Ground state of 7 particles with the Yukawa repulsion exp(−2r)/r on an open cylinder

7 identical classical particles lie on the cylinder ρ = 1, 0 ≤ z ≤ 8 (ρ is the distance from the z axis). Each of the 21 pairs adds v = exp(−2r)/r, with r the straight-line distance. Enclose the lowest energy E₀ over all configurations.

Bounds are rounded outwards (lower ones down, upper ones up). Gaps come from the printed bounds, and shares of the gap are rounded so that they add up.

The tangent in r² at r = 6.3 gives v ≥ 4.1748×10⁻⁶ − 9.1702×10⁻⁸r² (rounded outwards). All points lie in a ball of squared radius 17, so Σ_pairs r² ≤ 833, and E₀ ≥ 1×10⁻⁵. A regular 7-gon at ρ = 1 has the distances 0.868, 1.564, 1.95. Unrounded, they give v = 0.2032, 0.02803, 0.01038, so E₀ ≤ 1.70.

The best of 600 numerical descents (point group Cs), with its particles grouped by place on the meridian, and with distances and energies from the unrounded positions:
particles | ρ | z | azimuths φ (°) | nearest r | Σv within
1 | 1 | 0 | 94 | 2.364 | 0
1 | 1 | 1.26 | 274 | 2.364 | 0
1 | 1 | 2.861 | 94 | 2.532 | 0
1 | 1 | 4.413 | 274 | 2.408 | 0
1 | 1 | 5.755 | 94 | 2.408 | 0
2 | 1 | 8 | 0 187 | 1.996 | 0.0093
Pairs between rows add 0.0185. The total, verified and rounded up, gives E₀ ≤ 0.0278.

Let K(x, x′) = Σ_m K_m(s, s′) cos m(φ − φ′), s being the place on the meridian. If each K_m is a positive semidefinite form in a few functions of s, then Σ_ij K, with i = j included, is a sum of squares. Subtracting it and sharing the one-body terms among the pairs gives E₀ ≥ 21 min [v − 2K(x, x′) + W(x) + W(x′)] with W = −K(x, x)/6. With functions adapted to the trial configuration above, a semidefinite program picks K at sampled positions, and the minimum is then bounded rigorously on small cells that cover all positions. Its dual, the relaxed optimum, is a pair distribution that no configuration need have. The table gives its (uncertified) particle count and mean z in zones cut midway between the rows above. Gaps are relative to 7a|v′(a)| = 0.151, with a = 2.36 the median nearest distance.
functions for m = 0, 1, … | relaxed optimum | lower bound | gap | seconds
4 1 | 1.91 at 0.07, 0.02 at 1.43, 1.77 at 2.66, 0.01 at 4.3, 1.58 at 5.57, 1.71 at 7.94 | 0.0046 | 15% | 3.6
5 3 | 1.24 at ≈0, 1 at 1.54, 0.98 at 2.9, 1.24 at 4.47, 1.06 at 6.14, 1.48 at 7.79 | 0.0197 | 5.4% | 4.5
7 5 2 | 1.51 at 0.02, 0.82 at 1.75, 1.04 at 2.93, 0.81 at 4.63, 1.31 at 5.85, 1.51 at 7.97 | 0.0246 | 2.1% | 5.9
10 7 6 3 | 1.48 at 0.01, 0.75 at 1.65, 1.11 at 2.92, 0.97 at 4.53, 1.21 at 6.06, 1.48 at 7.99 | 0.0254 | 1.6% | 4.7
13 11 10 8 5 | 1.48 at ≈0, 0.98 at 1.79, 1.02 at 3.16, 1.01 at 4.77, 1 at 6.16, 1.51 at 7.98 | 0.0258 | 1.3% | 6.0

Of the best kernel's gap of 0.0020 (with shares from unrounded values), 73% is the trial's Σ_ij K, led by m = 0 (47%), m = 1 (20%) and m = 3 (5%). Passing from sampled positions to whole cells loses 3%, and the rest is pairs above the minimum.

The number n of particles with 2 < z < 6 is 3 in the trial and 2.14 in the best kernel's relaxed optimum. Adding up the table's zones by their means would give 2.03, but the cut runs through a zone. Once n is fixed, pairs with two, one or no particles there can have separate minima. For n = 3 a new kernel gives 3 × 0.0012488 + 12 × 0.0012343 + 6 × 0.0012211 ≥ 0.0258. One more kernel is made for n = 0 to 2 together and one for n = 4 to 7 together (18 s in all), and each n takes the best bound from any kernel, the earlier ones included:
n | E, at least
0 | 0.0265
1 | 0.0263
2 to 3 | 0.0258
4 | 0.0262
5 | 0.0301
6 to 7 | 0.0337
Bounds above 0.0278 rule out all but n = 0 to 4 for a ground state. In all, 0.0258 ≤ E₀ ≤ 0.0278, a gap of 1.3% against the tangent's 18%.